Weighted clusters for the transverse-field Ising ferromagnet on the pendant-spin Cairo pentagonal lattice, J = (−1, −1, −1, −1), h = 1.2

Spins 1/2 with Pauli matrices X, Y, Z sit on the infinite Cairo pentagonal lattice with one extra site hanging from every site. Its 2D cell has twelve sites (A1, A2, B1 to B4, C1, C2, D1 to D4), and B3(1,0) is B3 shifted by (1,0) cells. Each cell's 16 bonds form four symmetry classes:
class 1, J₁ = −1: A1–B1, A1–B2, A1–B3(1,0), A1–B4, A2–B1(0,1), A2–B2(−1,1), A2–B3, A2–B4 (making a connected net)
class 2, J₂ = −1: B1–B3, B2–B4(0,−1) (making dimers)
class 3, J₃ = −1: A1–C1, A2–C2 (to the pendant sites, making dimers)
class 4, J₄ = −1: B1–D3, B2–D4, B3–D1, B4–D2 (to the pendant sites, making dimers)
H = Σ J ZᵢZⱼ − h Σ Xᵢ counts each bond once, with h = 1.2. Bound the ground-state energy per site, e.

Bounds are rounded outwards (lower ones down, upper ones up). Gaps and percentages come from the printed numbers.

Let z₁, z₂, z₃, z₄ be the means of ⟨ZZ⟩ over each class and x(A), x(B), x(C), x(D) those of ⟨X⟩ over each letter's sites. Then e = −(2/3)z₁ − (1/6)z₂ − (1/6)z₃ − (1/3)z₄ − 0.2 x(A) − 0.4 x(B) − 0.2 x(C) − 0.4 x(D). A site's X term anticommutes with its half of its bonds, of norm 2.5 at an A site, 2 at a B site, 0.5 at a C site and 0.5 at a D site. Their squares add, so e ≥ −(1/6)√(1.2² + 2.5²) − (1/3)√(1.2² + 2²) − (1/6)√(1.2² + 0.5²) − (1/3)√(1.2² + 0.5²) ≥ −1.8897.

Any state bounds e from above. These repeat a unit along the given cell vectors, perhaps with commuting or disjoint gates on top, so that interval arithmetic can evaluate them on the infinite lattice.
optimized unit | repeated by | e ≤
twelve unentangled spins | (1,0) (0,1) | −1.7058
twelve spins with 16 commuting gates exp(−iθSᶻSᶻ), one a bond, in local axes | (1,0) (0,1) | −1.7098
one 12-site cluster | (1,0) (0,1) | −1.7099
two 12-site clusters joined by four 4-site gates | (1,1) (1,−1) | −1.7102

For Anderson's cluster bound, spread one cell's total couplings, −8 for z₁, −2 for z₂, −2 for z₃, −4 for z₄, −2.4 for x(A), −4.8 for x(B), −2.4 for x(C) and −4.8 for x(D), over the matching terms in a cluster, to make an operator W. Averaged over its symmetry copies, ⟨W⟩ = 12e in the ground state, so e ≥ λ/12 for its lowest eigenvalue λ. The weights can be tuned, and other terms added with weights that cancel over equivalent places, since neither changes that average. These are four of 38 clusters tried with tuned weights, each the best trade-off of bound and simplicity in its size range:
I, B1 with its four neighbours and two further sites: B1, B3, D3, A1, A2(0,−1), C1, C2(0,−1)
II, B1 with its four neighbours and four further sites: B1, B3, D3, A1, A2(0,−1), C1, C2(0,−1), B4, B2(−1,0)
III, B1 with its four neighbours and five further sites: B1, B3, D3, D1, A1, A2(0,−1), B2, B4(0,−1), C1, C2(0,−1)
IV, B1 with its four neighbours and seven further sites: B1, B3, D3, D1, A1, A2(0,−1), B2, B4(0,−1), C1, C2(0,−1), A2, A1(−1,0)

The table has certified lower bounds on e, with the number of free weights in brackets. The gap is from a row's best bound to the best trial state's energy, relative to that energy's magnitude, 1.7102.
cluster | sites | bonds by class | equal weights | tuned weights | added pair terms | added three-site terms | gap | seconds
I | 7 | 2+1+2+1 | −1.7635 | −1.7163 (1) | none free | none free | 0.36% | 0.2
II | 9 | 4+1+2+1 | −1.7393 | −1.7127 (3) | −1.7117 (11) | −1.7116 (25) | 0.082% | 0.5
III | 10 | 4+2+2+2 | −1.7300 | −1.7119 (6) | −1.7116 (24) | −1.7115 (66) | 0.076% | 2
IV | 12 | 6+2+2+2 | −1.7255 | −1.7114 (8) | −1.7108 (46) | not run | 0.035% | 6
On IV, tuned weights close 92% of the gap from −1.7255 and added pair terms 3.9%.

Number the sites of II from 1 to 9. Each row's terms share its weight evenly.
for | terms | equal weight | mean in a ground state of that W | tuned weight
z₁ | 1–4, 1–5 | −4 | 0.914 | −7.1
z₁ | 4–8, 5–9 | −4 | 0.801 | −0.9
z₂ | 1–2 | −2 | 0.829 | −2
z₃ | 4–6, 5–7 | −2 | 0.588 | −2
z₄ | 1–3 | −4 | 0.627 | −4
x(A) | 4, 5 | −2.4 | 0.326 | −2.4
x(B) | 1 | −1.2 | 0.202 | −3.9
x(B) | 2 | −1.2 | 0.542 | −0.6
x(B) | 8, 9 | −2.4 | 0.565 | −0.3
x(C) | 6, 7 | −2.4 | 0.796 | −2.4
x(D) | 3 | −4.8 | 0.777 | −4.8
Equal weights let x(B) be 0.202 on site 1 but 0.565 on the equivalent site 8. Tuning gives these two terms the weights −3.9 and −0.15, and both means become 0.359 in a mixture of the tuned W's lowest states. With these rounded weights, interval Cholesky factorization proves W ≥ −20.5527, so e ≥ −1.7128. The table's −1.7127 comes from a separate certificate, with the weights tuned to seven decimals.

The best lower bound is the table's entry for IV with added pair terms, whose certificate isn't printed. So −1.7108 ≤ e ≤ −1.7102. Quantum Monte Carlo on 768 sites at temperature 1/10 gives an uncertified −1.7097 ± 0.0004, which is 0.0005 above the upper bound, but within twice its error of it.

Retuning cluster III, without added terms, at other values of h gives these bounds, beside some of its uncertified means:
h | e ≥ | x(A) | x(B) | x(C) | x(D)
0.45 | −1.3939 | 0.09 | 0.12 | 0.41 | 0.41
0.7 | −1.4744 | 0.15 | 0.19 | 0.58 | 0.58
0.95 | −1.5817 | 0.21 | 0.27 | 0.70 | 0.71
1.45 | −1.8626 | 0.39 | 0.45 | 0.85 | 0.86
1.7 | −2.0333 | 0.50 | 0.56 | 0.90 | 0.90
2.2 | −2.4282 | 0.72 | 0.75 | 0.95 | 0.95
Used as a trial state at another h, the original ground state has energy e + (−(1/6)x(A) − (1/3)x(B) − (1/6)x(C) − (1/3)x(D))(h − 1.2), which can't be below that row's bound. Since e ≤ −1.7102, h = 1.45 gives (1/6)x(A) + (1/3)x(B) + (1/6)x(C) + (1/3)x(D) ≤ (−1.8626 + 1.7102)/(−0.25) ≤ 0.610 and h = 0.95 gives (1/6)x(A) + (1/3)x(B) + (1/6)x(C) + (1/3)x(D) ≥ (−1.5817 + 1.7102)/0.25 ≥ 0.514.